The ⁴O terms of g⁹ with a reversed quadrupole force: a test of Hund's first rule by pair counting

Nine electrons occupy the 18 states of one l = 4 shell, without spin–orbit coupling. With n_λ the number of pairs of orbital angular momentum λ,
H = 79 n₀ − 100 n₁ − 46 n₂ − 53 n₃ + 23 n₄ + 31 n₅ + 72 n₆ − 2 n₇ − 38 n₈,
scaled and rounded from Coulomb repulsion on a sphere's surface, with the monopole part dropped and the quadrupole part reversed. Bound E, the lowest of the 20 ⁴O terms, and compare it with the term that Hund's rules pick.

Bounds are rounded outwards (lower ones down, upper ones up), and the certificate's collected terms down. Gaps and percentages come from the printed numbers.

Hund's term ¹⁰S occurs once and contains the determinant with m = 4, …, −4 up. That has n₁ = 3, n₃ = 7, n₅ = 11 and n₇ = 15, so E(¹⁰S) = −360.

Minimizing ⟨H⟩ over mean n_λ ≥ 0, under conditions that every state obeys, bounds E from below. Of the 36 pairs, spin 3/2 makes Y = n₁ + n₃ + n₅ + n₇ = S(S + 1)/2 + 3·9·7/8 = 51/2 triplets. L = 11 fixes X = 2 n₁ + 6 n₂ + 12 n₃ + 20 n₄ + 30 n₅ + 42 n₆ + 56 n₇ + 72 n₈ at 132 + 9·7·20 = 1392. So E ≥ −1887.4, at n₁ = 44/3, n₇ = 65/6 and n₈ = 21/2. The squares of the charge and spin multipoles of rank k ≤ 8 can't be negative: G_k = 9 + 2 Σ R_k n_λ ≥ 0 and G′_k = 27 + 2 (Σ_(λ odd) − 3 Σ_(λ even)) R_k n_λ ≥ 0, with the 6j symbol R_k = 9(−1)^λ{4 4 λ; 4 4 k}. With v particles unpaired (the seniority), the quasi-spin Casimir gives n₀ = (9 − v)(11 − v)/36. The levels divide into 3 with v = 5, 11 with v = 7 and 6 with v = 9, so n₀ ≤ 2/3.

Each step imposes the violated condition that raises the bound most. Only the closest runners-up are named, and bounds come from the unrounded minima.
1. G₈ = 9 + (24310 n₀ − 19448 n₁ + 12376 n₂ − 6188 n₃ + 2380 n₄ − 680 n₅ + 136 n₆ − 17 n₇ + n₈)/12155 is −14.5 there. Imposing G₈ ≥ 0 gives E ≥ −1361.4, at n₂ ≈ 0.09736, n₃ ≈ 17.854, n₇ ≈ 7.646 and n₈ ≈ 10.403. In its place, G′₁ (which was −43) would give −1526.6, G′₃ (which was −21) would give −1561.8 and G₃ (which was −17) would give −1615.2.
2. G′₂ = 27 − (4620 n₀ − 1309 n₁ + 2649 n₂ − 334 n₃ − 690 n₄ + 665 n₅ − 2373 n₆ + 392 n₇ + 2352 n₈)/770 is −1.26 there. Imposing G′₂ ≥ 0 gives E ≥ −1333.2, at n₂ ≈ 0.0542, n₃ ≈ 17.77, n₆ ≈ 0.215, n₇ ≈ 7.73 and n₈ ≈ 10.23. In its place, G₄ (which was −12) would give −1347.6, G′₁ (which was −41) would give −1349.2 and G₇ (which was −9.3) would give −1355.1.
3. G₄ = 9 + (2002 n₀ + 1001 n₁ − 299 n₂ − 949 n₃ − 467 n₄ + 581 n₅ + 721 n₆ − 784 n₇ + 196 n₈)/1001 is −11.8 there. Imposing G₄ ≥ 0 gives E ≥ −1328.9, at n₁ ≈ 6.38, n₂ ≈ 3.57, n₃ ≈ 4.72, n₆ ≈ 0.144, n₇ ≈ 14.40 and n₈ ≈ 6.79. In its place, G′₁ (which was −41) would give −1329.4.
4. G₃ = 9 − (770 n₀ + 539 n₁ + 167 n₂ − 191 n₃ − 365 n₄ − 245 n₅ + 119 n₆ + 392 n₇ − 196 n₈)/385 is −10.4 there. Imposing G₃ ≥ 0 gives E ≥ −1170.9, at n₁ ≈ 4.40, n₂ ≈ 2.10, n₃ ≈ 7.78, n₅ ≈ 2.32, n₆ ≈ 0.429, n₇ ≈ 10.99 and n₈ ≈ 7.97.
5. G′₁ = 27 + (60 n₀ − 19 n₁ + 51 n₂ − 14 n₃ + 30 n₄ − 5 n₅ − 3 n₆ + 8 n₇ − 48 n₈)/10 is −12.3 there. Imposing G′₁ ≥ 0 gives E ≥ −999.2, at n₁ ≈ 4.15, n₂ ≈ 2.20, n₃ ≈ 6.13, n₄ ≈ 1.30, n₅ ≈ 3.28, n₇ ≈ 11.94 and n₈ ≈ 7.00.
Now all 16 hold. For a certificate, subtract the conditions with rounded multipliers, collect terms, and give all 36 pairs the lowest coefficient:
H ≥ H − 6.0001 G′₂ − 25.514 G₄ − 41.236 G₃ − 16.527 G′₁ − 44.694 (Y − 51/2) − 1.7849 (X − 1392)
≥ 2415.296 + 47.282 n₀ − 94.847 n₁ − 94.848 n₂ − 94.847 n₃ − 94.847 n₄ − 94.846 n₅ − 22.131 n₆ − 94.847 n₇ − 94.845 n₈
≥ 2415.296 − 36·94.848 ≥ −999.3. The unrounded certificate, which isn't printed, proves the stronger −999.2.

The best ⁴O vector in 72 determinants, with n_λ ≈ 0.18, 2.53, 1.41, 5.13, 1.63, 6.65, 2.22, 11.20, 5.07, gives E ≤ −387.1. Its excess of 612.2 over −999.3 comes from the certificate's terms (multiplier times value in the unrounded state), led by 72.717·2.22 for n₆ (26%), 16.527·8.81 for G′₁ (24%), 41.236·3.30 for G₃ (22%), 25.514·3.53 for G₄ (15%) and 6.0001·8.95 for G′₂ (9%). The linear program (5 ms) leaves a gap of 2259% of 27.1, that vector's distance to ¹⁰S. For O cubic in the fermion operators, O†O + OO† ≥ 0 has no three-body part. These T1 and T2 conditions (0.2 s) raise the bound to −566.3 (gap 661%).
So −206.3 ≤ E − E(¹⁰S) ≤ −27.1, with the lower bound from the run with T1 and T2, whose own certificate isn't printed. The trial state proves that ¹⁰S isn't the ground term.

Lower and upper bounds on the lowest term of each of these types, measured from ¹⁰S:
term | how many | linear program | + T1, T2 | at most
⁴K | 39 | −774.9 | −348.9 | −172.0
⁴L | 35 | −746.3 | −320.2 | −159.3
⁴M | 32 | −714.2 | −286.1 | −102.3
⁴N | 26 | −678.5 | −248.2 | −112.0
⁴O | 20 | −639.2 | −206.3 | −27.1
⁴Q | 16 | −596.4 | −160.4 | −19.3
⁴R | 11 | −550.0 | −110.3 | 65.1
⁴T | 7 | −494.2 | −55.8 | 73.9
⁴U | 5 | −428.5 | 3.5 | 147.1